Two-electron density-matrix bounds for H₂PNH⁻, (6e, 6o)

The model geometry is Cs, with these bond lengths in Å: P–N 1.66; N–H1 1.02; P–H2, P–H3 1.48. Angles: H2–P–N 107°, H1–N–P 103°. Dihedral: H2–P–N–H1 134°. H is the Coulomb Hamiltonian of 6 electrons in the 6 natural orbitals of a ¹A′ CASSCF/def2-SVP solution, with 10 inner orbitals (8 a′, 2 a″) kept full. This finite model is defined by its integrals in double precision, and its lower bounds say nothing about the continuum.

Orbitals (Cs labels; main atomic weights):
1 (a′): mixed; P 3p 28%, H2/H3 1s 26%, N 2p 20%
2 (a′): σ(N–H1); N 2p 33%, H1 1s 25%, H2/H3 1s 25%
3 (a″): σ(P–H); H2/H3 1s 64%, P 3p 30%
4 (a′): σ*(P–H); H2/H3 1s 45%, P 3p 30%
5 (a″): σ*(P–H); P 3p 47%, H2/H3 1s 35%, non-valence 11%
6 (a′): σ*(N–H1); H1 1s 50%, N 2p 32%

The determinant Φ with occupations |222000⟩ lies at −396.7045 hartree. E is H's lowest singlet eigenvalue, in millihartree (mEh) from there, and −E will be called the correlation energy. How closely does each positivity condition bound E, and what does it forbid?

Energy bounds are rounded outwards (lower ones down, upper ones up). The gaps and percentages that follow come from the printed numbers, and are rounded down where marked ≥.

⟨H⟩ is linear in the one- and two-electron density matrices (the moments), so its minimum under conditions that every state obeys is a lower bound, here certified in interval arithmetic. The minimizing moments are called the optimum. With annihilators a, occupations n = a†a and their total N, ⟨B†B⟩ ≥ 0 for any linear combination B of monomials aa (D), a†a† (Q) or a†a (G). For aaa (T1) or a†aa (T2), the three-electron terms cancel in ⟨B†B + BB†⟩ ≥ 0. The moments are spin-invariant, and obey the sum rules ⟨X(N − 6)⟩ = ⟨XS_z⟩ = 0 for X = 1 or a†a. So the 6 electrons form 6 singlet and 9 triplet pairs, as do the 6 holes. The 204 distinct moments fill blocks of these sizes.
operators | A′ | A″
D, Q, spin 0 | 13 | 8
D, Q, spin 1 | 7 | 8
G, spin 0 | 20 | 16
G, spin 1 | 20 | 16
T1, spin 1/2 | 36 | 34
T1, spin 3/2 | 8 | 12
T2, spin 1/2 | 112 | 104
T2, spin 3/2 | 44 | 46

H couples Φ by V = 88 mEh to a function with occupations |211110⟩ that lies Δ = 1611 above it, so those two alone reach about Δ/2 − √(V² + Δ²/4) = −4.8. Full CI (95 ¹A′ functions) gives a state Ψ with the leading weights |222000⟩ 0.968, |211110⟩ 0.0048, |121110⟩ 0.0047, |112002⟩ 0.0041, |220020⟩ 0.0040, |202002⟩ 0.0036 and occupations 1.982, 1.978, 1.975, 0.024, 0.020, 0.020. Ψ proves E ≤ −48.2728 and is numerically exact, so a lower bound's gap to that is its own slack. Among cheaper upper bounds, CISD (31 functions) gives −47.26, CISDT (64 functions) gives −47.29 and CISDTQ (89 functions) gives −48.2672.

In the ladder, Pauli caps each spin orbital at one electron. An eigenvalue is the least value of a condition's mean square over B with coefficients of norm 1, and the last column has those below −10⁻⁵ of the next two conditions, at each optimum.
conditions | E ≥ | gap | gap over −E | seconds | eigenvalues
D | −1897 | 1848.7272 | 3830% | 0.03 | Q −2.0, G −6.0
D+Pauli | −1197 | 1148.7272 | 2380% | 0.02 | Q −1.0, G −1.6
DQ | −81.9 | 33.6272 | 70% | 0.03 | G −0.22, T1 −0.038
DG | −49.594 | 1.3212 | 2.7% | 0.05 | Q −0.014, T1 −0.011
DQG | −49.054 | 0.7812 | 1.6% | 0.07 | T1 −0.0017, T2 −0.0053
DQG+T1 | −48.3450 | 0.0722 | 0.15% | 0.1 | T2 −0.00048
DQG+T2 | −48.2750 | 0.0022 | 0.0046% | 0.4 | –
DQG+T1+T2 | −48.2747 | 0.0019 | 0.0039% | 0.5 | –

D alone lets orbital 2 [σ(N–H1)] hold 2.99 electrons, and Pauli closes 38% of the D gap.

The D+Pauli optimum violates Q, for example on orbitals 1 [mixed] and 2 [σ(N–H1)]. Take B₁ = a†₁↑a†₁↓ and B₂ = a†₂↑a†₂↓.
rounded mean of | Ψ | D+Pauli
B₁†B₁ = (1−n₁↑)(1−n₁↓) = 1 − n₁↑ − n₁↓ + n₁↑n₁↓ | 0.003 | 0.383
B₂†B₂ = (1−n₂↑)(1−n₂↓) = 1 − n₂↑ − n₂↓ + n₂↑n₂↓ | 0.005 | 0.286
B₁†B₂ = a₁↓a₁↑a†₂↑a†₂↓ = a†₂↑a†₂↓a₁↓a₁↑ | 0.004 | −0.927
For B = B₁ + B₂, the last column gives ⟨B†B⟩ = 0.383 + 0.286 − 2×0.927 = −1.185, against 0.016 in Ψ. In all, Q closes 97% of the D+Pauli gap. Imposing this 2×2 block alone gives E ≥ −1130, or 6.0% of the gain from Q. All of Q on these 2 orbitals gives E ≥ −670, or 47% of that gain.

The DQ optimum violates G, for example on orbitals 4, 5 [σ*(P–H)]. Take B₁ = a†₄↑a₅↓ and B₂ = a†₅↑a₄↓.
rounded mean of | Ψ | DQ
B₁†B₁ = (1−n₄↑)n₅↓ = n₅↓ − n₄↑n₅↓ | 0.005 | −0.004
B₂†B₂ = n₄↓(1−n₅↑) = n₄↓ − n₄↓n₅↑ | 0.007 | −0.004
B₁†B₂ = a†₅↓a₄↑a†₅↑a₄↓ = −a†₅↑a†₅↓a₄↓a₄↑ | −0.006 | −0.011
The last column's −0.004 for B₁ is already impossible, and the cross term makes it worse. For B = B₁ + B₂, ⟨B†B⟩ = −0.004 − 0.004 − 2×0.011 = −0.030, against 0.000 in Ψ. In all, G closes 98% of the DQ gap. Imposing this 2×2 block alone gives E ≥ −78.5, or 10% of the gain from G. All of G on these 2 orbitals gives E ≥ −75.5, or 19% of that gain.

The DG optimum violates Q, for example on orbitals 3 [σ(P–H)] and 4, 5 [σ*(P–H)]. Take B₁ = a†₅↑a†₅↓, B₂ = a†₄↑a†₄↓ and B₃ = a†₃↑a†₃↓.
rounded mean of | Ψ | DG
B₁†B₁ = (1−n₅↑)(1−n₅↓) = 1 − n₅↑ − n₅↓ + n₅↑n₅↓ | 0.9850 | 0.9851
B₂†B₂ = (1−n₄↑)(1−n₄↓) = 1 − n₄↑ − n₄↓ + n₄↑n₄↓ | 0.9826 | 0.9847
B₃†B₃ = (1−n₃↑)(1−n₃↓) = 1 − n₃↑ − n₃↓ + n₃↑n₃↓ | 0.0075 | 0.0054
B₁†B₂ = a₅↓a₅↑a†₄↑a†₄↓ = a†₄↑a†₄↓a₅↓a₅↑ | 0.0055 | 0.0065
B₁†B₃ = a₅↓a₅↑a†₃↑a†₃↓ = a†₃↑a†₃↓a₅↓a₅↑ | −0.0635 | −0.0798
B₂†B₃ = a₄↓a₄↑a†₃↑a†₃↓ = a†₃↑a†₃↓a₄↓a₄↑ | −0.0560 | −0.0529
For B = B₁ + B₂ + 11B₃, the last column gives ⟨B†B⟩ = 0.9851 + 0.9847 + 121×0.0054 + 2×0.0065 − 22×0.0798 − 22×0.0529 = −0.2832, against 0.2571 in Ψ. In all, Q closes 41% of the DG gap. Imposing this 3×3 block alone gives E ≥ −49.474, or 22% of the gain from Q. All of Q on these 3 orbitals gives E ≥ −49.456, or 26% of that gain.

The DQG optimum violates T1, for example on orbitals 3 [σ(P–H)] and 4, 5 [σ*(P–H)]. Take B₁ = a₄↓a₄↑a₃↑ and B₂ = a₅↓a₅↑a₃↑ (braces are anticommutators).
rounded mean of | Ψ | DQG
{B₁†, B₁} = n₃↑n₄↑n₄↓ + (1−n₃↑)(1−n₄↑)(1−n₄↓) = 1 − n₃↑ − n₄↑ − n₄↓ + n₃↑n₄↑ + n₃↑n₄↓ + n₄↑n₄↓ | 0.0077 | 0.0089
{B₂†, B₂} = n₃↑n₅↑n₅↓ + (1−n₃↑)(1−n₅↑)(1−n₅↓) | 0.0044 | 0.0031
{B₁†, B₂} = [n₃↑ + (1−n₃↑)]a†₄↑a†₄↓a₅↓a₅↑ = a†₄↑a†₄↓a₅↓a₅↑ | 0.0055 | 0.0062
In the last column the cross term's size exceeds the Cauchy–Schwarz limit √(0.0089×0.0031) = 0.0053. For B = B₁ − 2B₂, ⟨B†B + BB†⟩ = 0.0089 + 4×0.0031 − 4×0.0062 = −0.0035, against 0.0033 in Ψ. In all, T1 closes 91% of the DQG gap. Imposing this 2×2 block alone gives E ≥ −49.011, or 6.1% of the gain from T1. All of T1 on these 3 orbitals gives E ≥ −49.011, or 6.1% of that gain.

The DQG optimum violates T2, for example on orbitals 1 [mixed] and 4, 5 [σ*(P–H)]. Take B₁ = a†₄↓a₅↑a₁↓ and B₂ = a†₅↓a₄↑a₁↓.
rounded mean of | Ψ | DQG
{B₁†, B₁} = n₁↓(1−n₄↓)n₅↑ + (1−n₁↓)n₄↓(1−n₅↑) = n₄↓ − n₁↓n₄↓ + n₁↓n₅↑ − n₄↓n₅↑ | 0.0069 | 0.0099
{B₂†, B₂} = n₁↓n₄↑(1−n₅↓) + (1−n₁↓)(1−n₄↑)n₅↓ | 0.0057 | 0.0032
{B₁†, B₂} = −[n₁↓ + (1−n₁↓)]a†₅↑a†₅↓a₄↓a₄↑ = −a†₅↑a†₅↓a₄↓a₄↑ | −0.0055 | −0.0062
In the last column the cross term's size exceeds the Cauchy–Schwarz limit √(0.0099×0.0032) = 0.0056. For B = B₁ + 2B₂, ⟨B†B + BB†⟩ = 0.0099 + 4×0.0032 − 4×0.0062 = −0.0021, against 0.0077 in Ψ. In all, T2 closes 99.7% of the DQG gap. Imposing this 2×2 block alone gives E ≥ −49.046, or 1.0% of the gain from T2. All of T2 on these 3 orbitals gives E ≥ −49.035, or 2.4% of that gain.

T2 closes 97% of the DQG+T1 gap. Its eigenvalue −0.00048 at that optimum belongs to B = 0.41 n₆↑a₂↑ + 0.41 n₆↓a₂↑ + 0.34 n₆↓a₁↑ + 0.33 n₆↑a₁↑ − 0.26 a†₁↓a₂↓a₂↑ + …

The optima's moments, here and above, are uncertified. In this selection, n with no arrow counts both spins, and S is an orbital's spin.
rounded mean of | Ψ | DQG+T1+T2 | DQG+T1 | DQG | DQ
n₁ | 1.982 | 1.982 | 1.982 | 1.981 | 1.974
n₂ | 1.978 | 1.978 | 1.978 | 1.977 | 1.974
n₃ | 1.975 | 1.975 | 1.975 | 1.976 | 1.974
n₄ | 0.024 | 0.024 | 0.024 | 0.023 | 0.026
n₅ | 0.020 | 0.020 | 0.020 | 0.022 | 0.026
n₆ | 0.020 | 0.020 | 0.020 | 0.020 | 0.026
a†₅↑a†₅↓a₃↓a₃↑ | −0.063 | −0.063 | −0.064 | −0.074 | −0.107
a†₆↑a†₆↓a₂↓a₂↑ | −0.060 | −0.060 | −0.060 | −0.061 | −0.092
a†₄↑a†₄↓a₃↓a₃↑ | −0.056 | −0.056 | −0.056 | −0.051 | −0.052
S₄·S₅ | −0.007 | −0.007 | −0.007 | −0.006 | −0.006
S₁·S₂ | −0.005 | −0.005 | −0.005 | −0.005 | −0.004

So −48.2747 ≤ E ≤ −48.2728. CISD provably holds at least 47.26/49.054 ≥ 96.3% of the correlation energy by DQG, and 47.26/48.2747 ≥ 97.8% by DQG+T1+T2.